Weighted clusters for the mixed-spin (1/2, 1) Heisenberg model on the two-sublattice body-centred cubic lattice

Spins 1/2 (A sites) and 1 (B sites) sit on the infinite body-centred cubic lattice. Its 3D cell has two sites (A, B), and B(−1,0,0) is B shifted by (−1,0,0) cells. Each cell's eight bonds are equivalent, with J = 1: A–B, A–B(−1,0,0), A–B(0,−1,0), A–B(0,0,−1), A–B(−1,−1,0), A–B(−1,0,−1), A–B(0,−1,−1), A–B(−1,−1,−1).
H = Σ J Sᵢ·Sⱼ counts each bond once, with ħ = 1. Bound the ground-state energy per site, e.

Bounds are rounded outwards (lower ones down, upper ones up), and a tiny safety margin can shift even round values. Gaps and percentages come from the printed numbers.

Let c be the mean of ⟨S·S⟩ over the bonds. Then e = 4c. Adding angular momenta shows 8c ≥ −9/2 on an eight-arm star. Multiplying by 0.5 gives e ≥ −2.2500.

Any state bounds e from above. These repeat a unit along the given cell vectors, perhaps with commuting or disjoint gates on top, so that interval arithmetic can evaluate them on the infinite lattice.
optimized unit | repeated by | e ≤
two unentangled spins | (1,0,0) (0,1,0) (0,0,1) | −2 + 10⁻⁶
two spins with 8 commuting gates exp(−iθSᶻSᶻ), one a bond, in local axes | (1,0,0) (0,1,0) (0,0,1) | −2.1734
one 12-site cluster | (1,2,−1) (1,0,1) (1,−1,−1) | −2.0845
one 12-site cluster joined by four 3-site gates | (1,2,−1) (1,0,1) (1,−1,−1) | −2.1174

For Anderson's cluster bound, spread one cell's total coupling, 8 for c, over the matching terms in a cluster, to make an operator W. Averaged over its symmetry copies, ⟨W⟩ = 2e in the ground state, so e ≥ λ/2 for its lowest eigenvalue λ. The weights can be tuned, and other terms added with weights that cancel over equivalent places, since neither changes that average. These are six of 47 clusters tried with tuned weights, each the best trade-off of bound and simplicity in its size range, except VI, picked as a weaker contrast:
I, A with two of its eight neighbours: A, B(−1,−1,−1), B
II, A with four of its eight neighbours: A, B(−1,−1,−1), B(−1,0,0), B(0,−1,0), B(0,0,−1)
III, A with six of its eight neighbours: A, B(−1,−1,0), B(−1,0,−1), B(0,−1,−1), B(−1,0,0), B(0,−1,0), B(0,0,−1)
IV, A with seven of its eight neighbours: A, B(−1,−1,−1), B(−1,−1,0), B(−1,0,−1), B(0,−1,−1), B(−1,0,0), B(0,−1,0), B(0,0,−1)
V, A with its eight neighbours: A, B, B(−1,0,0), B(0,−1,0), B(0,0,−1), B(−1,−1,0), B(−1,0,−1), B(0,−1,−1), B(−1,−1,−1)
VI, B with its eight neighbours: B, A, A(1,0,0), A(0,1,0), A(0,0,1), A(1,1,0), A(1,0,1), A(0,1,1), A(1,1,1)

The table has certified lower bounds on e, with the number of free weights in brackets. The gap is from a row's best bound to the best trial state's energy, relative to that energy's magnitude, 2.1734.
cluster | sites | bonds | equal weights | tuned weights | added pair terms | added four-site terms | gap | seconds
I | 3 | 2 | −3.0001 | none free | none free | not run | 38% | <0.1
II | 5 | 4 | −2.5001 | none free | none free | none free | 15% | <0.1
III | 7 | 6 | −2.3334 | none free | none free | none free | 7.4% | <0.1
IV | 8 | 7 | −2.2858 | −2.2858 (2) | −2.2858 (8) | −2.2858 (34) | 5.2% | 0.2
V | 9 | 8 | −2.2501 | none free | none free | not run | 3.5% | 0.2
VI | 9 | 8 | −2.5001 | none free | none free | none free | 15% | 0.1
The 8 sites of IV beat the 9 of VI by 0.2143.

Number the sites of V from 1 to 9. Equal weights put 1 for c on 1–2, 1–3, 1–4, 1–5, 1–6, 1–7, 1–8, 1–9. For total Sᶻ = 11/2, 13/2, 15/2, 17/2, W's lowest levels are −4.5000, −4.5000, −4.5000, 4.0000, and no other sector goes below the least of them. Interval Cholesky factorization proves W ≥ −4.5001, so e ≥ −2.2501.

No cluster here improves on the −2.2500 worked out above. So −2.2500 ≤ e ≤ −2.1734, which is 0.1734 to 0.2500 below the unentangled state's −2. Quantum Monte Carlo on 1024 sites at temperature 1/20 gives an uncertified −2.1928 ± 0.0005, 75% of the way from the lower bound to the upper.